Casimir bounds for V₁₃ as a polyhedron of 4 triangles and 6 pentagons

All 13 sites are V⁴⁺ (s = 1/2). H = Σ J Sᵢ·Sⱼ over 21 bonds (model values, cm⁻¹):
J = 120 on the path 1–2–…–13, 1–5, 1–6, 2–13, 3–10, 4–8, 7–13, 9–11, 9–12, 10–12
Bound E₀, the lowest of its 8192 energies, by splitting H into solvable pieces.

Bounds are rounded outwards (lower ones down, upper ones up). Gaps, the slack and its shares come from the printed numbers.

If H is a sum of pieces, E₀ is at least the sum of their lowest eigenvalues. S(A) sums the spins on the sites A, so S(A)² = Σ s(s+1) + 2Σ Sᵢ·Sⱼ. Two such spins of sizes a and b, coupled to c (written a ⊗ b → c), have S(A)·S(B) = [c(c+1) − a(a+1) − b(b+1)]/2. Images are under the 6 symmetries generated by (3 13)(4 7)(5 6)(10 12) and (1 5)(2 4)(8 13)(9 12).

Minimizing each bond, E₀ ≥ −21×120×(1/2)×(1/2 + 1) = −1890. That would need S₉·S(8,10,11,12) = −4×0.75 = −3, below its minimum −1.5.

A star is a site with some of its neighbours. A linear program shares the couplings among stars:
  60 S₉·S(8,10,11,12) ≥ −60×(1/2)×(2 + 1) = −90; likewise S₁₀·S(3,9,11,12) and S₁₂·S(9,10,11,13)
  60 S₁·S(2,5,6) ≥ −60×(1/2)×(3/2 + 1) = −75; likewise S₅·S(1,4,6) and S₆·S(1,5,7)
  60 S₂·S(1,3,13) ≥ −60×(1/2)×(3/2 + 1) = −75; likewise S₄·S(3,5,8) and S₇·S(6,8,13)
  60 S₃·S(2,4,10) ≥ −60×(1/2)×(3/2 + 1) = −75; likewise S₈·S(4,7,9) and S₁₃·S(2,7,12)
  60 S₁₁·S(9,10,12) ≥ −60×(1/2)×(3/2 + 1) = −75
Pairs in several pieces get their full J: 2×60 = 120 on 1–2, 1–5, 2–3, 3–10, 9–10, 9–11 (and pairs equivalent by symmetry). So E₀ ≥ −3×90 − 3×75 − 3×75 − 3×75 − 75 = −1020. No weights do better: ⟨Sᵢ·Sⱼ⟩ = −0.25 on 1–2, 3–10, 4–5, 6–7, 8–9, 12–13; −0.5 on 1–5, 1–6, 2–3, 2–13, 3–4, 4–8, 5–6, 7–8, 7–13; −5/12 on 9–10, 9–11, 9–12, 10–11, 10–12, 11–12 obeys all such inequalities at this energy. But it makes S(9,10,11,12)² = 3 + 2×(−6×5/12) = −2, below its minimum 0.

Adding triangles and tetrahedra:
  120 S₃·S(2,4,10) ≥ −120×(1/2)×(3/2 + 1) = −150; likewise S₈·S(4,7,9) and S₁₃·S(2,7,12)
  60 S(9,10,11,12)² ≥ 0
  60 S₁·S(2,5) ≥ −60×(1/2)×(1 + 1) = −60; likewise S₁·S(2,6), S₅·S(1,4), S₅·S(4,6), S₆·S(1,7) and S₆·S(5,7)
Pairs in several pieces get their full J: 2×60 = 120 on 1–2, 1–5 (and pairs equivalent by symmetry). Subtract the squares' s(s+1) terms, 240×0.75 = 180. So E₀ ≥ −3×150 − 6×60 − 180 = −990. Bicliques such as S(9,10)·S(11,12) gain nothing.

S(A)², S(B)² and S(A)·S(B) commute, so mixed pieces are solvable too, bonded or not:
  −7.5 S(3,10)·S(8,9,12,13) + 6.75 S(3,10)² + 0.25 S(8,9,12,13)² is least at 1 ⊗ 2 → 3: −7.5×2 + 6.75×2 + 0.25×6 = 0 [3 images]
  54 S₉·S(8,10,11,12) + 7.25 S(8,10,11,12)² is least at 1/2 ⊗ 1 → 1/2: 54×(−1) + 7.25×2 = −39.5 [3 images]
  51.5 S₁·S(2,5,6) + 8.5 S(2,5,6)² is least at 1/2 ⊗ 3/2 → 1: 51.5×(−1.25) + 8.5×3.75 = −32.5 [3 images]
  68.5 S₂·S(1,3,13) + 7.25 S(1,3,13)² is least at 1/2 ⊗ 3/2 → 1: 68.5×(−1.25) + 7.25×3.75 = −58.4375 [3 images]
  51.5 S₃·S(2,4,10) ≥ −51.5×(1/2)×(3/2 + 1) = −64.375; likewise S₈·S(4,7,9) and S₁₃·S(2,7,12)
  37 S₁₁·S(9,10,12) + 6 S(9,10,12)² is least at 1/2 ⊗ 3/2 → 1: 37×(−1.25) + 6×3.75 = −23.75
  −14.5 S₁·S₃ ≥ −14.5×(1/2)×(1/2) = −3.625; likewise S₁·S₁₃, S₃·S₅, S₅·S₈, S₆·S₈ and S₆·S₁₃
  −17 S₁·S₄ ≥ −17×(1/2)×(1/2) = −4.25; likewise S₁·S₇, S₂·S₅, S₂·S₆, S₄·S₆ and S₅·S₇
  −14.5 S₃·S₁₁ ≥ −14.5×(1/2)×(1/2) = −3.625; likewise S₈·S₁₁ and S₁₁·S₁₃
Pairs in several pieces get their full J: 68.5 + 51.5 = 120 on 1–2, 2–3; 14.5 − 14.5 = 0 on 1–3, 3–11; 17 − 17 = 0 on 1–4; 2×51.5 + 17 = 120 on 1–5; 14.5 + 0.5 − 2×7.5 = 0 on 3–8, 3–9; 54 + 51.5 + 13.5 + 2×0.5 = 120 on 3–10; 2×54 + 14.5 + 12 + 0.5 − 2×7.5 = 120 on 9–10; 54 + 37 + 2×14.5 = 120 on 9–11 (and pairs equivalent by symmetry). Subtract the squares' s(s+1) terms, 290.25×0.75 = 217.6875. So E₀ ≥ −3×39.5 − 3×32.5 − 3×58.4375 − 3×64.375 − 23.75 − 6×3.625 − 6×4.25 − 3×3.625 − 217.6875 = −884.

Any state's mean energy bounds E₀ from above. A collinear state with 2, 4, 5, 7, 9, 10 down frustrates 1–6, 4–5, 9–10, 11–12, 12–13 and gives −16×30 + 5×30 = −330. In a coupled state Sᵢ acts as gᵢS(A) (projection theorem), with g = 1 at first. Joining A to B adds the energy K times the product S(A)·S(B), where K = Σ J gᵢgⱼ over the bonds between them:
  Align S(1,7) to 1: g = 1/2.
  Align S(3,13) to 1: g = 1/2.
  Align S(5,8) to 1: g = 1/2.
  Align S(9,11) to 1: g = 1/2, inner bonds 120×0.25 = 30.
  Align S(10,12) to 1: g = 1/2, inner bonds 120×0.25 = 30.
  S₂ with S(3,13), 1/2 ⊗ 1 → 1/2: product (0.75 − 0.75 − 2)/2 = −1, K = 2×120×(1/2) = 120, energy −120; g scales by (0.75 − 1)/0.75 = −1/3 and 4/3.
  S(1,7) with S₆, 1 ⊗ 1/2 → 1/2: product (0.75 − 2 − 0.75)/2 = −1, K = 2×120×(1/2) = 120, energy −120; g scales by (2 − 1)/0.75 = 4/3 and −1/3.
  S₄ with S(5,8), 1/2 ⊗ 1 → 1/2: product (0.75 − 0.75 − 2)/2 = −1, K = 2×120×(1/2) = 120, energy −120; g scales by (0.75 − 1)/0.75 = −1/3 and 4/3.
  S(1,6,7) with S(4,5,8), 1/2 ⊗ 1/2 → 0: product (0 − 0.75 − 0.75)/2 = −0.75, K = 2×120×(2/3)×(2/3) + 120×(−1/3)×(2/3) = 80, energy −60.
  S(2,3,13) with S(9,11), 1/2 ⊗ 1 → 3/2: product (3.75 − 0.75 − 2)/2 = 0.5, K = 0, energy 0; g scales by (0.75 + 0.5)/3.75 = 1/3 and 2/3.
  S(2,3,9,11,13) with S(10,12), 3/2 ⊗ 1 → 1/2: product (0.75 − 3.75 − 2)/2 = −2.5, K = 2×120×(2/9)×(1/2) + 4×120×(1/3)×(1/2) = 320/3, energy −800/3.
So E₀ ≤ 2×30 − 3×120 − 60 − 800/3 = −1880/3, with S = 1/2 carried by S(2,3,9…13).

method | certified E₀ | relative gap to −711.59
21 bonds | ≥ −1890.00 | 166%
+ 73 stars | ≥ −1020.00 | 43%
+ 6 triangles and tetrahedra | ≥ −990.00 | 39%
+ 3 bicliques | ≥ −990.00 | 39%
31 pieces as above | ≥ −884.00 | 24%
best mixed pieces found on pairs, ≤ 6 connected sites, stars or bicliques (0.1 s) | ≥ −860.52 | 21%
SDP, ⟨O†O⟩ ≥ 0 for O linear in the spins (20 moments, <0.1 s) | ≥ −1182.65 | 66%
SDP, O quadratic (414 moments, 0.4 s) | ≥ −751.25 | 5.6%
collinear | ≤ −330.00 | 54%
coupled | ≤ −626.66 | 12%
diagonalization (blocks ≤ 572, 0.2 s) | −711.60 to −711.59 | 0

Uncertified ⟨Sᵢ·Sⱼ⟩, averaged over images, in the ground state (coupled state in brackets): −0.503 (−0.333) on 1–2, −0.184 (−0.222) on 1–5, −0.248 (−0.306) on 2–3, −0.450 (−0.185) on 3–10, −0.155 (−0.194) on 9–10, −0.188 (−0.194) on 9–11. The last split's slack, −711.59 + 884 = 172.41, divides among its pieces by how far their means in that state (from unrounded correlations) exceed their minima:
piece | mean | minimum | share with images
51.5 S₃·S(2,4,10) | −48.8 | −64.375 | 27%
68.5 S₂·S(1,3,13) + 7.25 S(1,3,13)² | −48.7 | −58.4375 | 17%
−17 S₁·S₄ | −1.0 | −4.25 | 11%
51.5 S₁·S(2,5,6) + 8.5 S(2,5,6)² | −26.8 | −32.5 | 10%
54 S₉·S(8,10,11,12) + 7.25 S(8,10,11,12)² | −34.0 | −39.5 | 10%
−7.5 S(3,10)·S(8,9,12,13) + 6.75 S(3,10)² + 0.25 S(8,9,12,13)² | 5.2 | 0 | 9%
−14.5 S₁·S₃ | −1.7 | −3.625 | 7%
37 S₁₁·S(9,10,12) + 6 S(9,10,12)² | −13 | −23.75 | 6%
−14.5 S₃·S₁₁ | −1.8 | −3.625 | 3%

Diagonalization finds S = 1/2 for the ground state. It puts other total spins, led by 3/2, above −627.16, so at least 84.43 cm⁻¹ higher.